Weighted clusters for the spin-1/2 ring-exchange model on a five-coordinated hexagonal net, J = (1, 1, 1), K = 0.5

Spins 1/2 sit on an infinite five-coordinated hexagonal net. Its 3D cell has six sites (A1 to A6), and A2(−1,−2,0) is A2 shifted by (−1,−2,0) cells. Each cell's 15 bonds form three symmetry classes:
class 1, J₁ = 1: A1–A2, A1–A2(−1,−2,0), A3–A4, A3–A4(−1,1,0), A5–A6, A5–A6(2,1,0) (making chains)
class 2, J₂ = 1: A1–A1(1,1,0), A2–A2(0,1,0), A3–A3(0,1,0), A4–A4(1,0,0), A5–A5(1,0,0), A6–A6(1,1,0) (making chains)
class 3, J₃ = 1: A1–A6(0,0,−1), A2–A3, A4–A5 (making dimers)
H = Σ J Sᵢ·Sⱼ + K Σ R counts each bond once, with K = 0.5 and ħ = 1. Each cell has a term R on the rings A1–A1(1,1,0)–A6(1,1,−1)–A6(0,0,−1), A2–A2(0,1,0)–A3(0,1,0)–A3 and A4–A4(1,0,0)–A5(1,0,0)–A5. It is the cyclic permutation of the four spins plus its inverse. Bound the ground-state energy per site, e.

Bounds are rounded outwards (lower ones down, upper ones up). Unless stated otherwise, gaps and percentages come from the printed numbers.

Let c₁, c₂, c₃ be the means of ⟨S·S⟩ over each class and r that of ⟨R⟩ over the rings. Then e = c₁ + c₂ + 0.5 c₃ + 0.25 r. One bond has S·S = −3/4, 1/4 at total spin 0, 1, with levels −0.75, 0.25. R lies between −2 and 2. Term by term, e ≥ −(5/2) × 0.75 − (1/2) × 1 = −2.3750.

Any state bounds e from above. These repeat a unit along the given cell vectors, perhaps with commuting or disjoint gates on top, so that interval arithmetic can evaluate them on the infinite lattice.
optimized unit | repeated by | e ≤
24 unentangled spins | (2,0,0) (1,0,−1) (0,2,0) | −0.5517
two 12-site clusters | (2,0,0) (1,0,−1) (0,2,0) | −0.6506
two 12-site clusters joined by six 4-site gates | (2,0,0) (1,0,−1) (0,2,0) | −0.6947

For Anderson's cluster bound, spread one cell's total couplings, 6 for c₁, 6 for c₂, 3 for c₃ and 1.5 for r, over the matching terms in a cluster, to make an operator W. Averaged over its symmetry copies, ⟨W⟩ = 6e in the ground state, so e ≥ λ/6 for its lowest eigenvalue λ. The weights can be tuned, and other terms added with weights that cancel over equivalent places, since neither changes that average. These are six of 44 clusters tried with tuned weights, each the best trade-off of bound and simplicity in its size range, except V, picked as a weaker contrast:
I, a class-3 bond with five of its eight neighbours: A1, A6(0,0,−1), A1(−1,−1,0), A6(−1,−1,−1), A1(1,1,0), A6(1,1,−1), A5(0,0,−1)
II, A1 with its five neighbours and two further sites: A1, A6(0,0,−1), A1(1,1,0), A1(−1,−1,0), A2, A2(−1,−2,0), A6(1,1,−1), A6(−1,−1,−1)
III, a class-3 bond with its eight neighbours and one further site: A1, A6(0,0,−1), A1(−1,−1,0), A6(−1,−1,−1), A1(1,1,0), A6(1,1,−1), A5(0,0,−1), A2(−1,−2,0), A2, A5(−2,−1,−1), A2(−1,−1,0)
IV, A1 with its five neighbours and six further sites: A1, A6(0,0,−1), A1(1,1,0), A1(−1,−1,0), A2, A2(−1,−2,0), A2(0,−1,0), A2(−1,−1,0), A6(1,1,−1), A6(−1,−1,−1), A5(0,0,−1), A5(−2,−1,−1)
V, a square with eight of its twelve neighbours: A1, A6(0,0,−1), A6(1,1,−1), A1(1,1,0), A2, A2(0,−1,0), A5(0,0,−1), A5(−1,0,−1), A1(−1,−1,0), A6(−1,−1,−1), A1(2,2,0), A6(2,2,−1)
VI, a class-3 bond with its eight neighbours and four further sites: A1, A6(0,0,−1), A1(1,1,0), A1(−1,−1,0), A6(1,1,−1), A6(−1,−1,−1), A2, A5(0,0,−1), A2(−1,−2,0), A5(−2,−1,−1), A2(0,−1,0), A2(−1,−1,0), A5(−1,0,−1), A5(−1,−1,−1)

The table has certified lower bounds on e, with the number of free weights in brackets. The gap is from a row's best bound to the best trial state's energy, relative to 0.7572, that state's depth below the infinite-temperature energy 0.0625.
cluster | sites | bonds by class | equal weights | tuned weights | added pair terms | added four-site terms | gap | seconds
I | 7 | 1+4+3 | −1.3226 | −1.0933 (6) | −1.0897 (11) | −1.0890 (39) | 52% | 0.1
II | 8 | 2+4+3 | −1.1335 | −0.9794 (2) | −0.9792 (4) | −0.9790 (12) | 38% | 0.1
III | 11 | 5+5+3 | −1.0936 | −0.9728 (11) | −0.9569 (37) | not run | 35% | 1
IV | 12 | 6+6+3 | −1.0958 | −0.9683 (5) | −0.9540 (16) | not run | 34% | 0.7
V | 12 | 4+8+4 | −1.1920 | −1.0350 (4) | −1.0331 (5) | −1.0322 (15) | 45% | 0.7
VI | 14 | 8+8+3 | −1.1271 | −0.9654 (3) | −0.9380 (8) | not run | 32% | 1
On VI, tuned weights close 37% of the gap from −1.1271 and added pair terms 6.3%. The 11 sites of III beat the 12 of V by 0.0753.

Number the sites of VI from 1 to 14. Each row's terms share its weight evenly.
for | terms | equal weight | mean in a ground state of that W | tuned weight
c₁ | 1–7, 1–9, 2–8, 2–10 | 3 | −0.219 | 5.3
c₁ | 3–11, 4–12, 5–13, 6–14 | 3 | −0.293 | 0.7
c₂ | 1–3, 1–4, 2–5, 2–6 | 3 | −0.246 | 6.1
c₂ | 7–11, 8–13, 9–12, 10–14 | 3 | −0.600 | −0.1
c₃ | 1–2 | 1 | −0.103 | 2.1
c₃ | 3–5, 4–6 | 2 | −0.235 | 0.9
r | 1–3–5–2, 4–1–2–6 | 1.5 | −1.411 | 1.5
Equal weights let c₂ be −0.600 on 7–11 but −0.246 on the equivalent 1–3. Tuning gives these two terms the weights −0.025 and 1.5, and both means become −0.296 in a mixture of the tuned W's lowest states. For total Sᶻ = 0, 1, 2, 3, 4, W's lowest levels are −5.7931, −5.7751, −5.7367, −5.6512, −5.4342, and no other sector goes below the least of them. With these rounded weights, interval Cholesky factorization proves W ≥ −5.7931, so e ≥ −0.9656. The table's −0.9654 comes from a separate certificate, with the weights tuned to seven decimals.

That optimum still tells apart operators that the lattice makes equivalent. Added terms equalize the sets (a), (b) and (c) in turn, each the best of up to four tried, using three of the five further free weights.
set | added terms | mean just before its turn | weight
(a) | S·S on 7–13, 8–11, 9–14, 10–12 | 0.224 | 0.35
(a) | S·S on 11–14, 12–13 | −0.390 | −0.35
(b) | S·S on 1–13, 1–14, 2–11, 2–12 | −0.071 | 1.19
(b) | S·S on 3–8, 4–10, 5–7, 6–9 | −0.195 | −1.19
(c) | S·S on 1–8, 1–10, 2–7, 2–9 | 0.103 | −0.29
(c) | S·S on 3–13, 4–14, 5–11, 6–12 | 0.128 | 0.29
The seven earlier weights are now 5.07, 0.93, 6.11, −0.11, 1.9, 1.1, 1.5. With this rounding, W ≥ −5.6369, so e ≥ −0.9395, a gain of 0.0261. With unrounded weights, the three steps bring 49%, 48% and 3% of the gain. The table's −0.9380 comes from a separate certificate, with all eight free weights tuned to seven decimals.

The best lower bound is the table's entry for VI with added pair terms, whose certificate isn't printed. So −0.9380 ≤ e ≤ −0.6947, which is 0.1430 to 0.3863 below the unentangled state's −0.5517.
uncertified mean | optimum of cluster VI | best trial state | difference × coefficient in e
c₁ | −0.2793 | −0.2529 | 0.0264
c₂ | −0.2917 | −0.2945 | −0.0028
c₃ | −0.1952 | −0.1839 | 0.0057
r | −1.0773 | −0.2213 | 0.2140
The last column adds up to 0.2433, which is cluster VI's gap.

Retuning cluster IV, without added terms, at other values of K gives these bounds, beside its uncertified means:
K | e ≥ | c₁ | c₂ | c₃ | r
−0.1 | −0.8823 | −0.32 | −0.35 | −0.37 | 0.47
0.1 | −0.8601 | −0.36 | −0.34 | −0.31 | −0.04
0.3 | −0.8900 | −0.36 | −0.32 | −0.27 | −0.55
0.7 | −1.0856 | −0.24 | −0.28 | −0.20 | −1.34
0.9 | −1.2348 | −0.17 | −0.24 | −0.15 | −1.66
1.3 | −1.5939 | −0.10 | −0.21 | −0.12 | −1.87
Used as a trial state at another K, the original ground state has energy e + (0.5 r)(K − 0.5), which can't be below that row's bound. Since e ≤ −0.6947, K = −0.1 gives r ≤ (−0.8823 + 0.6947)/(−0.3) ≤ 0.626.